Ground-state energy of soft matter in 4 dimensions with the contact repulsion max(0, 1 − r/1.4)^(3/2)

Identical classical particles lie in 4 dimensions at mean density 1, with the pair energy v(r) = max(0, 1 − r/1.4)^(3/2). They may coincide. Bound e₀, the infimum of the energy per particle e over all periodic configurations, with any cell and any number of particles in it.

Bounds are rounded outwards (lower ones down, upper ones up) after allowing for numerical error, which can move even a round value. Unless stated otherwise, gaps come from the printed bounds.

Poisson summation gives, for any smooth and rapidly falling radial h,
e = [ĥ(0) − h(0)]/2 + ½ Σ n (v − h)(r) + ½ Σ m ĥ(k),
where n is the mean number of partners at distance r, m ≥ 0 is the Bragg intensity at |k| > 0 (1 for each reciprocal vector of a lattice), and transforms use exp(−2πik·x). The first term is Cohn and Kumar's bound if h ≤ v and ĥ ≥ 0. Numerically v̂(0) = 2.101, and v̂ dips to −0.015 at k = 1.00, so h = v isn't allowed. The D₄ crystal has its first Bragg shell at 1.189, and putting that at the dip would take (1.189/1.00)⁴ = 2.0 particles per site.

The best trial crystal from a wider scan, and four of its rivals, with each pair on a site costing v(0) = 1. Both v and e use the unrounded r, and e covers all shells, with the tail bounded.
crystal | per site | first three r (n) on other sites | v(r) | e, at most
D₄ | 2 | 1.414 (48), 2 (48), 2.449 (192) | 0, 0, 0 | 0.501
A₄ | 2 | 1.375 (40), 1.945 (60), 2.382 (120) | 0.00234, 0, 0 | 0.547
A₄* | 1 | 1.094 (10), 1.34 (20), 1.729 (20) | 0.102, 0.00897, 0 | 0.602
ℤ⁴ | 1 | 1 (8), 1.414 (24), 1.732 (32) | 0.153, 0, 0 | 0.611
A₄* | 2 | 1.301 (20), 1.593 (40), 2.057 (40) | 0.0189, 0, 0 | 0.689
Thick alternating slabs of two crystals do better: D₄ with 2 per site (volume 0.94 per particle, e ≤ 0.510) and D₄ with 1 per site (volume 1.57 per particle, e ≤ 0.131). The lever rule gives them 19/21 and 2/21 of the particles, so e₀ ≤ 0.474.

A certificate of degree 3. With x = 0.8πr² and y = πk²/0.8, the transform takes x, x², x³ times e⁻ˣ to 2 − y, 6 − 6y + y², 24 − 36y + 12y² − y³ times 0.8^(−2) e⁻ʸ. So
h = (0.864 − 0.0185x + 0.224x² − 0.0523x³) e⁻ˣ has
ĥ = 0.8^(−2) (0.9158 + 0.5573y − 0.4036y² + 0.0523y³) e⁻ʸ.
Interval arithmetic proves h ≤ v and ĥ ≥ 0. It's nearly tight at r = 0.32 (v = 0.6776, h = 0.6750), r = 1.39 (v = 0.0006037, h = 0.0005264) and k = 1.07 (ĥ = 0.00028). With ĥ(0) = 1.4309 it gives e₀ ≥ 0.28.

Higher degrees, verified in the same way, with the best of five widths. Gaps are relative to the upper bound. The shells (uncertified) are the first with a weight over 0.001 in the relaxed optimum, the cheapest n, m ≥ 0 that obey Poisson's formula to that degree. No configuration need have them.
degree | x/πr² | r (n) | k (m) | lower bound | gap | seconds (for that width)
3 | 0.8 | 0.317 (0.82), 1.392 (49.3) | 1.068 (25.6) | 0.289 | 39% | 0.05
7 | 0.8 | 0.33 (0.96), 1.39 (46), 2.181 (148) | 1.035 (22.7), 1.716 (73.3) | 0.335 | 29% | 0.06
15 | 0.8 | 0.316 (0.96), 1.39 (45.7), 2.118 (99.8) | 1.032 (22.7), 1.684 (64.3) | 0.341 | 28% | 0.09
27 | 1 | 0.314 (0.96), 1.39 (45.7), 2.115 (96.8) | 1.032 (22.7), 1.682 (63.7) | 0.341 | 28% | 0.1
41 | 1.5 | 0.314 (0.96), 1.39 (45.7), 2.114 (96.7) | 1.032 (22.7), 1.682 (63.7) | 0.341 | 28% | 0.3
So 0.341 ≤ e₀ ≤ 0.474.

The gap, from unrounded values, shell by shell in the best trial state (within a slab, m is multiplied by its density):
crystal, per site | shell | n or m | share of gap
D₄, 2 | r = 0 | 1 | 49.3%
D₄, 2 | r = 1.393 | 48 | 0.3%
D₄, 2 | k = 1.016 | 25.5 | 1.5%
D₄, 2 | k = 1.436 | 25.5 | 23.3%
D₄, 1 | r = 1.331 | 24 | 3.0%
D₄, 1 | r = 1.883 | 24 | 0.7%
D₄, 1 | k = 1.062 | 15.3 | 0.2%
D₄, 1 | k = 1.502 | 15.3 | 0.7%
The density difference between the slabs, which is intensity near k = 0, supplies 13.6%. Farther shells supply 7.4%.

The last h also proves e₀ ≥ 0.77ρ − 0.429 at every density ρ. If no two particles are closer than r₀, h ≤ v is only needed beyond it, and degree 41 gives no gain for r₀ = 0.3, e ≥ 0.360 for r₀ = 0.5 and e ≥ 0.391 for r₀ = 0.7. That isn't enough to prove that particles must cluster.